Order of two Bloch levels at N in a body-centred cubic lattice with space group I4₁32

A particle in the infinite continuum has H = −∇² + V, with

V = −0.4 C₁
C₁ = sin(x + y) + sin(x − y) + cyclic

Lengths are in units of a/2π and energies of (2πħ/a)²/2m, for a cube of side a. Reciprocal vectors G = (h, j, l) have integer entries with h + j + l even, and |G|² = h² + j² + l².

At Bloch vector k = (1/2, 1/2, 0), sector A is odd under (x, y, z) → (−x, −y + π, z) and (−y + π/2, −x + π/2, −z + π/2). Sector B is even under (−x, −y + π, z) and (−y + π/2, −x + π/2, −z + π/2). Bound their lowest levels, E_A and E_B, and Δ = E_B − E_A. “+ cyclic” adds the two images, under x → y → z → x, of all the terms before it in its sum.

Bounds are rounded outwards (lower ones down, upper ones up). Percentages and bounds on Δ come from the printed numbers.

Term by term V ≥ −(0.4×6) = −2.4, and subdividing the cell proves V ≥ v = −1.21.

Sector A has symmetrized waves of kinetic energy 0.5, 1.5, 2.5, …, of which nine are needed.

function | kinetic energy t | mean square
f₁ = cos(x/2 + y/2) − sin(x/2 + y/2) | 0.5 | 1
f₂ = cos(x/2 − y/2 + z) + sin(x/2 − y/2 − z) | 1.5 | 1
f₃ = cos(3x/2 − y/2) + sin(3x/2 − y/2) − cos(x/2 − 3y/2) + sin(x/2 − 3y/2) | 2.5 | 2
f₄ = cos(3x/2 + y/2 + z) − sin(3x/2 + y/2 − z) + sin(x/2 + 3y/2 + z) + cos(x/2 + 3y/2 − z) | 3.5 | 2
f₅ = sin(3x/2 + y/2 + z) − cos(3x/2 + y/2 − z) + cos(x/2 + 3y/2 + z) + sin(x/2 + 3y/2 − z) | 3.5 | 2
f₆ = cos(3x/2 + 3y/2) + sin(3x/2 + 3y/2) | 4.5 | 1
f₇ = cos(x/2 + y/2) sin 2z − sin(x/2 + y/2) sin 2z | 4.5 | 1/2
f₈ = sin(3x/2 − 3y/2 + z) − cos(3x/2 − 3y/2 − z) | 5.5 | 1
f₉ = sin(3x/2 − y/2 + 2z) + cos(3x/2 − y/2 − 2z) − sin(x/2 − 3y/2 + 2z) + cos(x/2 − 3y/2 − 2z) | 6.5 | 2

C₁f₁ = −(1/2) f₁ − f₂ + (1/2) f₃ + (1/2) f₄ + (1/2) f₅ + (1/2) f₆
Vf₁ = 0.2 f₁ + 0.4 f₂ − 0.2 f₃ − 0.2 f₄ − 0.2 f₅ − 0.2 f₆
C₁f₂ = −f₁ + (1/2) f₂ − (1/2) f₃ + (1/2) f₅ + f₇ + (1/2) f₈ + (1/2) f₉
Vf₂ = 0.4 f₁ − 0.2 f₂ + 0.2 f₃ − 0.2 f₅ − 0.4 f₇ − 0.2 f₈ − 0.2 f₉

So f₁ has energy θ = 0.5 + 0.2 = 0.7, and squared couplings (after normalization) w₂ = 0.4² = 0.16, w₃ = 0.2²×2 = 0.08, w₄ = 0.2²×2 = 0.08, w₅ = 0.2²×2 = 0.08 and w₆ = 0.2² = 0.04. Orthogonal to f₁ and f₂, H ≥ t + v ≥ 2.5 − 1.21 = 1.29. So E = 0.293 is a lower bound if the Schur complement of H − E on f₁ and f₂ is nonnegative. Each other function lowers that by at most the product of its couplings over t + v − E, which leaves [[a, b], [b, c]], with
a = 0.407 − 0.08/0.997 − 0.16/1.997 − 0.04/2.997 ≥ 0.2332
c = 1.007 − 0.08/0.997 − 0.08/1.997 − 0.08/2.997 − 0.04/3.997 − 0.08/4.997 ≥ 0.8339
|b| = |0.4 + 0.08/0.997 − 0.08/1.997| ≤ 0.4402
As a > 0 and ac ≥ b², E_A ≥ 0.293. From above, f₁ + u f₂ has energy (0.7 + 0.8 u + 1.3 u²)/(1 + u²), and u = −0.5 gives E_A ≤ 0.500.

Sector B starts at t = 0.5, 1.5, 2.5, …, of which nine are needed.

function | t | mean square
g₁ = cos(x/2 + y/2) + sin(x/2 + y/2) | 0.5 | 1
g₂ = cos(x/2 − y/2 + z) − sin(x/2 − y/2 − z) | 1.5 | 1
g₃ = cos(3x/2 − y/2) − sin(3x/2 − y/2) − cos(x/2 − 3y/2) − sin(x/2 − 3y/2) | 2.5 | 2
g₄ = cos(3x/2 + y/2 + z) + sin(3x/2 + y/2 − z) − sin(x/2 + 3y/2 + z) + cos(x/2 + 3y/2 − z) | 3.5 | 2
g₅ = sin(3x/2 + y/2 + z) + cos(3x/2 + y/2 − z) − cos(x/2 + 3y/2 + z) + sin(x/2 + 3y/2 − z) | 3.5 | 2
g₆ = cos(3x/2 + 3y/2) − sin(3x/2 + 3y/2) | 4.5 | 1
g₇ = cos(x/2 + y/2) sin 2z + sin(x/2 + y/2) sin 2z | 4.5 | 1/2
g₈ = sin(3x/2 − 3y/2 + z) + cos(3x/2 − 3y/2 − z) | 5.5 | 1
g₉ = sin(3x/2 − y/2 + 2z) − cos(3x/2 − y/2 − 2z) − sin(x/2 − 3y/2 + 2z) − cos(x/2 − 3y/2 − 2z) | 6.5 | 2

C₁g₁ = (1/2) g₁ + g₂ − (1/2) g₃ − (1/2) g₄ + (1/2) g₅ − (1/2) g₆
Vg₁ = −0.2 g₁ − 0.4 g₂ + 0.2 g₃ + 0.2 g₄ − 0.2 g₅ + 0.2 g₆
C₁g₂ = g₁ − (1/2) g₂ + (1/2) g₃ + (1/2) g₅ + g₇ + (1/2) g₈ + (1/2) g₉
Vg₂ = −0.4 g₁ + 0.2 g₂ − 0.2 g₃ − 0.2 g₅ − 0.4 g₇ − 0.2 g₈ − 0.2 g₉

Here θ = 0.5 − 0.2 = 0.3, and w₂ = 0.4² = 0.16, w₃ = 0.2²×2 = 0.08, w₄ = 0.2²×2 = 0.08, w₅ = 0.2²×2 = 0.08 and w₆ = 0.2² = 0.04. Keeping g₁ and g₂, with E = 0.058 below 2.5 − 1.21:
a = 0.242 − 0.08/1.232 − 0.16/2.232 − 0.04/3.232 ≥ 0.093
c = 1.642 − 0.08/1.232 − 0.08/2.232 − 0.08/3.232 − 0.04/4.232 − 0.08/5.232 ≥ 1.4917
|b| = |−0.4 + 0.08/1.232 − 0.08/2.232| ≤ 0.371
As a > 0 and ac ≥ b², E_B ≥ 0.058. From above, g₁ + u g₂ has energy (0.3 − 0.8 u + 1.7 u²)/(1 + u²), and u = 0.27 gives E_B ≤ 0.194.

So far −0.442 ≤ Δ ≤ −0.099, which already puts B lower. Now let P project on a sector's n functions of least kinetic energy, listed above or not. Ritz's upper bound ignores the rest. Schur's lower bound keeps the couplings to them, but lowers V to −1.21 among them. Aronszajn's lowers W = V + 1.21 ≥ 0 to WP(PWP)⁻¹PW, and also bounds the second level, which Temple's inequality needs.

sector | n | Ritz (upper) | Schur | Aronszajn | Temple | (upper − best lower)/splitting | time
A | 1 | 0.70 | 0.00 | 0.10 | −5.99 | 208% | 4 ms
A | 3 | 0.436 | 0.374 | 0.378 | 0.255 | 20% | 4 ms
A | 7 | 0.4022 | 0.3920 | 0.3927 | 0.3549 | 3.3% | 3 ms
A | 18 | 0.394208 | 0.394131 | 0.394133 | 0.393410 | 0.026% | 4 ms
A | 41 | 0.39414013 | 0.39413987 | 0.39413987 | 0.39413549 | 9.0×10⁻⁵% | 8 ms
B | 1 | 0.30 | −0.18 | −0.07 | −1.06 | 128% | 5 ms
B | 3 | 0.175 | 0.072 | 0.085 | −0.011 | 31% | 5 ms
B | 7 | 0.1088 | 0.1049 | 0.1052 | 0.0948 | 1.2% | 3 ms
B | 18 | 0.10580 | 0.10569 | 0.10569 | 0.10510 | 0.038% | 6 ms
B | 41 | 0.10570280 | 0.10570255 | 0.10570255 | 0.10569979 | 8.7×10⁻⁵% | 9 ms

Hence −0.28843758 ≤ Δ ≤ −0.28843707, and B is lower. Among all the levels at this k (uncertified), E_A is band 2 and E_B is band 1.

First-order perturbation theory gives Δ = −0.4. Second order gives 0.7 − 0.16/1 − 0.08/2 − 0.16/3 − 0.04/4 ≈ 0.437 for A, which is provably too high, by about 15% of |Δ|. For B it gives 0.3 − 0.16/1 − 0.08/2 − 0.16/3 − 0.04/4 ≈ 0.037, which is provably too low, by about 24% of |Δ|.

Against E_B ≈ 0.105703, at n = 7 the Ritz value, 0.108754, is 0.003051 too high and the Schur bound, 0.104992, is 0.000711 too low. The omitted part of the state has mean kinetic energy 6.5 and mean potential −0.1 (uncertified), where the bound assumes −1.21. Giving every omitted function the least of their kinetic energies, 5.5, makes the Schur bound 0.103914, which multiplies its error by 2.5. Using the floor −2.4 instead makes the Schur bound 0.103801, which multiplies its error by 2.7.